Ranking 4 shapes of H₇⁶⁺

Shape I: Sites 1–7 are fixed at (0,1,1), (0,1,3), (1,0,1), (1,0,3), (1,1,0), (1,1,2) and (2,2,2), in units of 1.8/√2.
Shape II: Sites 1–7 are fixed at (0,1,0), (0,1,2), (0,2,1), (1,0,0), (1,0,2), (1,1,1) and (2,2,1), in units of 1.8/√2.
Shape III: Sites 1–7 are fixed at (0,0,0), (0,1,1), (0,2,0), (1,0,1), (1,1,2), (2,0,2) and (2,2,2), in units of 1.8/√2.
Shape IV: Sites 1–7 are fixed at (0,0,0), (0,0,2), (0,1,1), (1,0,1), (1,1,2), (2,1,1) and (2,2,2), in units of 1.8/√2.
Each site holds a proton. An electron in ℝ³ has H = −½Δ − Σ Zᵢ/rᵢ in atomic units, Zᵢ being the 7 charges and rᵢ its distances to them. How do I, II, III and IV rank by the ground energy E, and by E + U with the nuclear repulsion U?

Bounds are rounded outwards (lower ones down, upper ones up). Differences and the percentage come from the printed bounds.

First, each one's point group, its repulsion, and the upper bound from an atomic orbital exp(−Zᵢrᵢ) on the best site:
I (Cs): U = 9/1.8 + 3/√6.48 + 7/√9.72 + 2/√16.2 is in [8.9206, 8.9207]. Site 6 feels the potential 5/1.8 + 1/2.55 ≈ 3.17, and gives E ≤ −3.44.
II (Cs): U = 10/1.8 + 3/√6.48 + 8/√9.72 is in [9.3000, 9.3001]. Site 6 feels the potential 6/1.8 ≈ 3.33, and gives E ≤ −3.57.
III (Cs): U = 9/1.8 + 2/√6.48 + 6/√9.72 + 2/3.6 + 2/√19.44 is in [8.7193, 8.7194]. Site 2 feels the potential 4/1.8 + 2/3.12 ≈ 2.86, and gives E ≤ −3.18.
IV (C₁): U = 12/1.8 + 2/√6.48 + 5/√9.72 + 1/3.6 + 1/√19.44 is in [9.5606, 9.5607]. Site 4 feels the potential 5/1.8 + 1/3.12 ≈ 3.10, and gives E ≤ −3.38.

By Lieb's monotonicity theorem, E can't fall if none of the 21 distances shrinks.
E(IV) ≤ E(III): sending IV's sites 1–7 to III's 1, 3, 2, 4, 5, 6, 7 stretches R₁₆ from 3.12 to 3.6, R₂₄ from 1.8 to 3.12, R₂₅ from 1.8 to 3.12, R₂₆ from 3.12 to 4.41, R₃₆ from 2.55 to 3.12 and R₆₇ from 1.8 to 2.55.

Write E = −k²/2. Relative to −½Δ + k²/2, each k/rᵢ has the eigenvalue 1/n on the nth shell of Sturmians (hydrogen orbitals with exponent k) about its site. Raising these to 1/(N+1) past shell N can only strengthen the attraction, and dropping them only weaken it, so finite matrices enclose E (Birman–Schwinger). The table has these enclosures, and how many of the 6 pairs they order.
N | I | II | III | IV | by E | by E+U | time
2 | [−4.75, −2.21] | [−4.78, −2.32] | [−4.75, −2.16] | [−4.82, −2.42] | 0 | 0 | 0.1 s
4 | [−3.77, −3.41] | [−3.89, −3.61] | [−3.71, −3.27] | [−3.97, −3.62] | 0 | 2 | 0.2 s
6 | [−3.713, −3.671] | [−3.857, −3.825] | [−3.641, −3.580] | [−3.914, −3.869] | 6 | 6 | 0.5 s
8 | [−3.705, −3.688] | [−3.850, −3.835] | [−3.631, −3.610] | [−3.907, −3.890] | 6 | 6 | 2.5 s

With the best bounds above, the differences in E are II − IV in [0.040, 0.072], I − II in [0.130, 0.162] and III − I in [0.057, 0.095]. So IV < II < I < III. The widest enclosure is 8.1% of the least difference between IV and III, 0.259. The single orbitals wrongly put I below IV and II below IV. The differences in E + U are I − III in [0.106, 0.145], II − I in [0.217, 0.250] and IV − II in [0.188, 0.221]. So III < I < II < IV.